The mixture A₂₀B₃ in a three-dimensional trap, with Gaussian forces

20 bosons A of mass 1 and three bosons B of mass 1 move in ℝ³, each with p²/2m + ½mx² (ħ = ω = 1). A pair at distance r has V = −0.2 exp(−r²) for AA, V = −0.4 exp(−r²) for AB and V = −0.1 exp(−r²) for BB. E is the ground-state energy.

Bounds, including those on the pairs' levels, are rounded outwards (lower ones down, upper ones up). The gap and percentages come from the printed numbers.

The total mass is 20 + 3 = 23. Post's identity makes H − 3/2 a sum of pair terms ½wp² + ½kr² + V, with k = mm′/23 and w = (m + m′)²/(23mm′). Bazley's projection certifies their levels.
pair | number | k | w | √(wk) | first order | level ≥
AA | 190 | 1/23 | 4/23 | 0.08696 | 0.1304 − 0.0385 | 0.0830
AB | 60 | 1/23 | 4/23 | 0.08696 | 0.1304 − 0.0770 | 0.0165
BB | 3 | 1/23 | 4/23 | 0.08696 | 0.1304 − 0.0192 | 0.1090
So E ≥ 1.5 + 190 × 0.0830 + 60 × 0.0165 + 3 × 0.1090 = 18.5870.

The internal kinetic energy of A₂₀ and B₃ can be reshared, since any normalized mix of pᵢ − P/N, pⱼ − P′/N′ and two species' relative momentum is conjugate to r, with P and P′ their total momenta. A share s from N bosons of total mass M gives like pairs w = 4s/M, and n unlike pairs √w = Σ√(s(N − 1)²/Mn) + √((M + M′)²/23MM′n). A gives 0.801 (was 20/23) to AA and 0.199 (was 3/23) to AB; B gives 0.932 (was 20/23) to AB and 0.068 (was 3/23) to BB (0.30 s to optimize).
pair | w, rounded down | √(wk) | first order | level ≥
AA | 0.801 × 1/5 ≥ 0.16020 | 0.08346 | 0.1252 − 0.0401 | 0.0754
AB | [√(0.199 × 361/1200) + √(0.932 × 1/45) + √(23/3600)]² ≥ 0.21951 | 0.09769 | 0.1465 − 0.0684 | 0.0483
BB | 0.068 × 4/3 ≥ 0.090666 | 0.06279 | 0.0942 − 0.0262 | 0.0641
Now E ≥ 1.5 + 190 × 0.0754 + 60 × 0.0483 + 3 × 0.0641 = 18.9163.

From above take exp(−½Σar²), with a = 0.064 for AA, 0.082 for AB and 0.061 for BB. A pair has ⟨r²⟩ = (3/2)R and ⟨exp(−r²)⟩ = (1 + R)^(−3/2), where R is its resistance in a network of conductances a. Modes within A have stiffness 20 × 0.064 + 3 × 0.082 = 1.526 and within B have stiffness 20 × 0.082 + 3 × 0.061 = 1.823. Energies are rounded up.
pair | R | (3/4)a(1/m + 1/m′) | (3/4)kR | ⟨V⟩ | all such pairs
AA | 2/1.526 ≈ 1.3106 | 0.09600 | 0.04274 | −0.05694 | 15.54200
AB | (19/20)/1.526 + (2/3)/1.823 + 1/4.920 ≈ 1.1915 | 0.12300 | 0.03886 | −0.12329 | 2.31420
BB | 2/1.823 ≈ 1.0971 | 0.09150 | 0.03578 | −0.03292 | 0.28308
With the centre of mass, E ≤ 19.6393.

So 18.9163 ≤ E ≤ 19.6393. The gap 0.7230 is 4.0% of the trial state's Σ|⟨V⟩| = 18.3, and resharing closed 31% of Post's. Gaussians of the unrounded widths overshoot the reshared levels by totals of 0.3942 for AA, 0.3266 for AB and 0.0022 for BB, leaving under 0.0001 for the trial state's extra kinetic energy and rounding.

Changing only AB gives:
V for AB | A's share to AB | Post | reshared | upper
0.4 exp(−r²) | 0.04 | 28.535 | 29.100 | 30.335
−0.2 exp(−r²) | 0.13 | 22.577 | 22.591 | 23.092
−0.8 exp(−r²) | 0.331 | 7.655 | 10.296 | 11.355